Second-order bounds on the C2–C4 spin correlation in silabenzene

Silabenzene, C₅H₆Si, is the planar ring SiH–CH–CH–CH–CH–CH, numbered 1 to 6 in that order. The ring atoms lie on a circle in the yz plane, with z pointing from its centre to Si1 and numbers increasing from +z towards +y, and outside bonds are radial. Its bonds, and their symmetric copies, are Si1–C2 = 1.77, C2–C3 = 1.40, C3–C4 = 1.40, Si–H = 1.48 and C–H = 1.09 Å. Ĥ is the Coulomb Hamiltonian of 6 π electrons (44 more are frozen) in 6 orbitals: π₁² π₂² π₃² of Hartree–Fock (RHF) in cc-pVDZ, and the 3 virtual π combinations closest to the STO-3G space. Its rounded integrals define a finite-basis problem, not the continuum one. Energies are in Eh, with totals counted from E(RHF) = −481.729 Eh. The Fock levels are π₁ −0.470 (25% on C4), π₂ −0.344 (28% each on C2 and C6), π₃ −0.280 (33% on Si1), π₄ 0.207 (52% on Si1), π₅ 0.238 (28% each on C3 and C5) and π₆ 0.434 (25% on C4). Percentages are uncertified weights of orbitals on atoms and, below, of vectors in excitations i → a of the RHF determinant (only the largest are listed).

ψ is the lowest of 95 ¹A₁ states (in C₂v), and A is the C2–C4 spin correlation, the scalar product of the π spins on the two atoms, averaged over its C₂v images. Operators are projected on these states. Atomic orbitals are the valence STO-3G functions, projected on the active orbitals and Löwdin-orthogonalized. Enclose ⟨A⟩ in ψ with a width quadratic in the error of the trial states φ: the normalized Møller–Plesset wavefunctions through a given order. A sharp floor under the second level may be used. Bounds are rounded outwards. Widths are taken from the printed bounds; other table entries, intermediate steps and diagnostics use unrounded values.

As exceptions, shares of the width and ratios quoted in the text come from the printed numbers. The bound s on the sine of φ's angle to ψ is rounded up.

On the ¹A₁ states, verified factorizations give A₋ = −0.5 ≤ A ≤ A₊ = 0.25. The second ¹A₁ level (82% π₃ → π₄), rounded down, is β = 0.263. A verified Cholesky factorization of Ĥ − β plus a rank-one term proves that only ψ lies below it (this step needs the whole matrix, and is not timed below). Let E and a be the means in φ, r = (Ĥ − E)φ, σ = ‖r‖ and f = (A − a)φ. By Temple and Eckart, the sine of φ's angle to ψ is at most s = σ/√(σ² + (β − E)²).

For x ⊥ φ, subtracting [Ĥ, |x⟩⟨φ| − |φ⟩⟨x|] from A leaves ⟨A⟩ unchanged since ψ is an eigenstate (the hypervirial theorem). In φ, the mean becomes a′ = a − 2⟨r, x⟩ and the spread ρ = ‖f − Kx‖, where K is Ĥ − E projected off φ. Splitting ψ along and across φ then puts ⟨A⟩ between a′ ∓ 2sρ + s²(A∓ − a′ ∓ 2σ‖x‖), and solving Kx ≈ f removes the term linear in s.

Order 4 has E = −0.0577 and σ = 0.01660, so s = 0.01660/√(0.01660² + 0.3207²) < 0.0518. It has a = 0.04001, ‖f‖ = 0.1644 and ⟨r, f⟩ = −0.00144. On f, K has mean 0.67304 and root mean square 0.70511, so the best multiple is x = (0.67304/0.70511²) f = 1.35 f, with ρ = 0.1644×√(1 − (0.67304/0.70511)²) ≈ 0.0490. With x minimizing ρ among m vectors f, Kf, …:
m | ms | ρ | ‖x‖ | a′ | 2sρ | lower | upper
0 | – | 0.164 | 0 | 0.04001 | 0.0170 | 0.021 | 0.058
1 | 0.7 | 0.0490 | 0.223 | 0.04390 | 0.00507 | 0.037 | 0.050
2 | 2 | 0.0196 | 0.267 | 0.04491 | 0.00203 | 0.0414 | 0.0476
4 | 4 | 0.00529 | 0.283 | 0.04539 | 0.000547 | 0.0433 | 0.0466
8 | 6 | 0.000153 | 0.286 | 0.04539 | 1.58×10⁻⁵ | 0.0438 | 0.0460
16 | 9 | 2.92×10⁻⁷ | 0.286 | 0.04539 | 3.02×10⁻⁸ | 0.0439 | 0.0460

At m = 8 the bounds are 0.04539 − 1.58×10⁻⁵ − 0.00267×(0.5454 + 0.0095) and 0.04539 + 1.58×10⁻⁵ + 0.00267×(0.2046 + 0.0095). The two terms in ρ are then 1.4% of the width, against 92% at m = 0. The last x is 22% π₃² → π₄², 13% π₂ π₃ → π₄ π₅ and 11% π₁ π₃ → π₄ π₆, and its largest contributions to a′ − a are 0.0011 (π₂ π₃ → π₄ π₅), 0.00095 (π₃² → π₄²) and 0.00055 (π₁ π₂ → π₅ π₆).

Diagonalization gives 0.045424, from which these errors are counted. Each row uses the first m within 15% of its best width, and the last column divides its width by 0.0472, the distance from RHF's −0.0018 to the uncertified true 0.0454 (A₋ or A₊ marks a bound no better than that):
φ | dimension | σ | s | error of a | of the last a′ | width at m = 0 | m used | lower | upper | relative width
RHF | 1 | 0.206 | 0.618 | −0.047 | 0.00046 | 0.64 | 4 | −0.22 | 0.18 | 8.5
order 1 | 31 | 0.0894 | 0.279 | −0.030 | −0.00074 | 0.25 | 4 | −0.005 | 0.068 | 1.5
order 2 | 89 | 0.0499 | 0.156 | −0.018 | −0.00029 | 0.13 | 8 | 0.031 | 0.051 | 0.42
order 3 | 95 | 0.0289 | 0.0902 | −0.010 | −0.00010 | 0.066 | 8 | 0.0407 | 0.0472 | 0.14
order 4 | 95 | 0.0166 | 0.0518 | −0.0054 | −3.6×10⁻⁵ | 0.037 | 8 | 0.0438 | 0.0460 | 0.047
order 6 | 95 | 0.00509 | 0.0159 | −0.0014 | −3.4×10⁻⁶ | 0.012 | 8 | 0.04527 | 0.04548 | 0.0044
order 8 | 95 | 0.00136 | 0.00423 | −0.00025 | −2.1×10⁻⁷ | 0.0029 | 16 | 0.045414 | 0.045428 | 0.00030

From order 1 to order 8, s falls 66-fold, the plain width 86-fold and the corrected one 5200-fold. The RHF value, −0.0018437, is first excluded by order 2, and order 8 proves that correlation in this space raises ⟨A⟩ by 0.047257 to 0.047272. ⟨A⟩ is positive, as order 2 is the first to prove; RHF has it wrong.